Beyond T2 with three-electron density matrices: HBSe with B–Se at 2.1 Å, (8e, 8o)

The model geometry is linear, with these bond lengths in Å: B–Se 1.73; B–H 1.19. From there B–Se is set to 2.1 Å, the pieces moving rigidly. H is the Coulomb Hamiltonian of 8 electrons in the 8 natural orbitals of a ¹A₁ CASSCF/def2-SVP solution, with 16 inner orbitals (9 a₁, 1 a₂, 3 b₁, 3 b₂) kept full. This finite model is defined by its integrals in double precision, and its lower bounds say nothing about the continuum.

Orbitals (C2v labels; main atomic weights):
1 (a₁): σ(B–H); H 1s 47%, B 2s 26%
2 (a₁): σ(B–Se); Se 4p 56%, B 2s 23%
3 (b₁), 4 (b₂): π(B–Se); Se 4p 79%, B 2p 21%
5 (b₁), 6 (b₂): π*(B–Se); B 2p 76%, Se 4p 21%
7 (a₁): σ*(B–Se); Se 4p 40%, B 2s 36%
8 (a₁): σ*(B–H); H 1s 48%, B 2p 34%

The determinant Φ with occupations |22220000⟩ lies at −2424.7275 hartree. E is H's lowest singlet eigenvalue, in millihartree (mEh) from there, and −E will be called the correlation energy. How much of the gap that the two-electron conditions leave do the four three-electron conditions close, and which of them matter?

Energy bounds are rounded outwards (lower ones down, upper ones up). The gaps and percentages that follow come from the printed numbers, except the last sentence's shares, which are rounded to add up to 100%.

⟨H⟩ is linear in the one- and two-electron density matrices (the moments), so its minimum under conditions that every state obeys is a lower bound, here certified in interval arithmetic. The minimizing moments are called the optimum. With annihilators a, occupations n = a†a and their total N, ⟨B†B⟩ ≥ 0 for any linear combination B of monomials aa (D), a†a† (Q) or a†a (G). For aaa (T1) or a†aa (T2), the three-electron terms cancel in ⟨B†B + BB†⟩ ≥ 0. The moments are spin-invariant, and obey the sum rules ⟨X(N − 8)⟩ = ⟨XS_z⟩ = 0 for X = 1 or a†a.

Full CI (492 ¹A₁ functions) gives a state Ψ with the leading weights |22220000⟩ 0.892, |22111100⟩ 0.019, |21121010⟩ 0.014, |21210110⟩ 0.014, |22022000⟩ 0.013, |22200200⟩ 0.013. Ψ proves E ≤ −106.4420 and is numerically exact, so a lower bound's gap to that is its own slack. With two-electron moments alone:
conditions | E ≥ | gap | gap over −E | seconds
DQG | −121.86 | 15.418 | 14% | 0.3
DQG+T1 | −113.00 | 6.558 | 6.2% | 0.7
DQG+T1+T2 | −107.553 | 1.111 | 1.0% | 3.8

T1 and T2 each ask only that a sum of two squares be positive. With three-electron moments as further unknowns, each square can be held positive alone: ⟨B†B⟩ ≥ 0 for B of type aaa (D3) and a†a†a† (Q3), which add up to T1, and a†aa (E3) and a†a†a (F3), which add up to T2. The sum rules, now also with X = a†a†aa, tie the 56 electron triples to the 28 pairs. The unknowns grow from 352 to 4,488, and the new conditions are matrices of these sizes, by spatial symmetry.
operators | a₁ | a₂ | b₁ | b₂
D3, Q3, spin 1/2 | 52 | 32 | 42 | 42
D3, Q3, spin 3/2 | 12 | 16 | 14 | 14
E3, F3, spin 1/2 | 160 | 96 | 128 | 128
E3, F3, spin 3/2 | 64 | 48 | 56 | 56

Each line below adds some of them to DQG+T1+T2. An eigenvalue is the least value of a condition's mean square over B with coefficients of norm 1, and the last column has those below −10⁻⁵ of the conditions left out, at the optimum found. That optimum is uncertified. Its three-electron moments do not enter ⟨H⟩ and need not be unique, so one violated inequality can sometimes be mended at no cost, even where the whole condition cannot.
added | E ≥ | gap over −E | share of the DQG+T1+T2 gap closed | seconds | eigenvalues
D3 and Q3 | −107.551 | 1.0% | 0.2% | 90 | E3 −0.012, F3 −0.012
E3 | −106.767 | 0.31% | 71% | 98 | D3 −0.00004, Q3 −0.0010, F3 −0.0016
F3 | −106.745 | 0.28% | 73% | 84 | D3 −0.00051, Q3 −0.00005, E3 −0.0015
E3 and F3 | −106.5587 | 0.11% | 89% | 90 | D3 −0.00001, Q3 −0.00003
all four | −106.5563 | 0.11% | 90% | 94 | –

With D3 and Q3, the optimum violates F3, for example on orbitals 2 [σ(B–Se)], 3, 4 [π(B–Se)], 5, 6 [π*(B–Se)] and 8 [σ*(B–H)]. Take B₁ = a†₂↑a†₄↓a₅↓, B₂ = a†₂↓a†₄↑a₅↓ and B₃ = a†₃↑a†₆↓a₈↓.
rounded mean of | Ψ | optimum
B₁†B₁ = (1−n₂↑)(1−n₄↓)n₅↓ = n₅↓ − n₂↑n₅↓ − n₄↓n₅↓ + n₂↑n₄↓n₅↓ | 0.00099 | 0.00055
B₂†B₂ = (1−n₂↓)(1−n₄↑)n₅↓ | 0.00100 | 0.00048
B₃†B₃ = (1−n₃↑)(1−n₆↓)n₈↓ | 0.00047 | 0.00040
B₁†B₂ = n₅↓a†₂↓a†₄↑a₄↓a₂↑ | −0.00010 | 0.00019
B₁†B₃ = a†₅↓a₄↓a₂↑a†₃↑a†₆↓a₈↓ = −a†₃↑a†₅↓a†₆↓a₈↓a₄↓a₂↑ | −0.00006 | −0.00050
B₂†B₃ = a†₅↓a₄↑a₂↓a†₃↑a†₆↓a₈↓ = −a†₃↑a†₅↓a†₆↓a₈↓a₄↑a₂↓ | 0.00001 | 0.00043
For B = B₁ − B₂ + B₃, the last column gives ⟨B†B⟩ = 0.00055 + 0.00048 + 0.00040 − 2×0.00019 − 2×0.00050 − 2×0.00043 = −0.00081, against 0.00252 in Ψ. T2 lets this pass, because the optimum's ⟨BB†⟩ is about 1.9, which makes up for it. Imposing this 3×3 block alone gains next to nothing.

With E3, the optimum violates F3, for example on orbitals 1 [σ(B–H)], 2 [σ(B–Se)], 7 [σ*(B–Se)] and 8 [σ*(B–H)]. Take B₁ = a†₇↑a†₈↑a₂↓ and B₂ = a†₁↑a†₂↑a₂↓.
rounded mean of | Ψ | optimum
B₁†B₁ = n₂↓(1−n₇↑)(1−n₈↑) = n₂↓ − n₂↓n₇↑ − n₂↓n₈↑ + n₂↓n₇↑n₈↑ | 0.944839 | 0.944436
B₂†B₂ = (1−n₁↑)(1−n₂↑)n₂↓ | 0.000392 | 0.000204
B₁†B₂ = n₂↓a†₁↑a†₂↑a₈↑a₇↑ | 0.014154 | 0.014282
In the last column the cross term's size exceeds the Cauchy–Schwarz limit √(0.944436×0.000204) = 0.013880. For B = B₁ − 58B₂, ⟨B†B⟩ = 0.944436 + 3364×0.000204 − 116×0.014282 = −0.026020, against 0.621663 in Ψ. T2 lets this pass, because the optimum's ⟨BB†⟩ is about 54, which makes up for it. Imposing this 2×2 block alone gains next to nothing.

With F3, the optimum violates E3, for example on orbitals 3 [π(B–Se)], 5, 6 [π*(B–Se)] and 8 [σ*(B–H)]. Take B₁ = a†₆↓a₈↑a₅↑, B₂ = a†₅↓a₈↑a₆↑ and B₃ = a†₃↓a₈↑a₆↑.
rounded mean of | Ψ | optimum
B₁†B₁ = n₅↑(1−n₆↓)n₈↑ = n₅↑n₈↑ − n₅↑n₆↓n₈↑ | 0.000294 | 0.000140
B₂†B₂ = (1−n₅↓)n₆↑n₈↑ | 0.000294 | 0.000140
B₃†B₃ = (1−n₃↓)n₆↑n₈↑ | 0.000106 | 0.000110
B₁†B₂ = −n₈↑a†₅↑a†₅↓a₆↓a₆↑ | −0.000041 | 0.000134
B₁†B₃ = n₈↑a†₃↓a†₅↑a₆↓a₆↑ | 0.000001 | 0.000117
B₂†B₃ = −n₆↑n₈↑a†₃↓a₅↓ | 0.000063 | −0.000025
For B = B₁ − B₂ − B₃, the last column gives ⟨B†B⟩ = 0.000140 + 0.000140 + 0.000110 − 2×0.000134 − 2×0.000117 − 2×0.000025 = −0.000162, against 0.000900 in Ψ. T2 lets this pass, because the optimum's ⟨BB†⟩ is about 1.0, which makes up for it. Imposing this 3×3 block alone gains next to nothing.

The optima can be compared with Ψ. In this selection, n with no arrow counts both spins, and S is an orbital's spin.
rounded mean of | Ψ | all four | DQG+T1+T2 | DQG
n₁ | 1.977 | 1.977 | 1.976 | 1.968
n₂ | 1.939 | 1.939 | 1.936 | 1.931
n₃, n₄ | 1.927 | 1.926 | 1.924 | 1.913
n₅, n₆ | 0.078 | 0.078 | 0.081 | 0.090
n₇ | 0.058 | 0.058 | 0.060 | 0.070
n₈ | 0.017 | 0.017 | 0.017 | 0.025
a†₅↑a†₅↓a₃↓a₃↑ | −0.114 | −0.114 | −0.115 | −0.124
a†₇↑a†₇↓a₂↓a₂↑ | −0.090 | −0.090 | −0.092 | −0.088
a†₈↑a†₈↓a₁↓a₁↑ | −0.074 | −0.074 | −0.074 | −0.088
S₃·S₅ | −0.024 | −0.024 | −0.024 | −0.023
S₂·S₇ | −0.019 | −0.019 | −0.019 | −0.022

So −106.5563 ≤ E ≤ −106.4420. The three-electron conditions divide the gap by about 1.111/0.1143 = 9.7, for 25 times the run time. What is left is the sum of the certificate's squares in Ψ. In the one found, before rounding, E3 holds 51%, F3 holds 46% and the others 3%.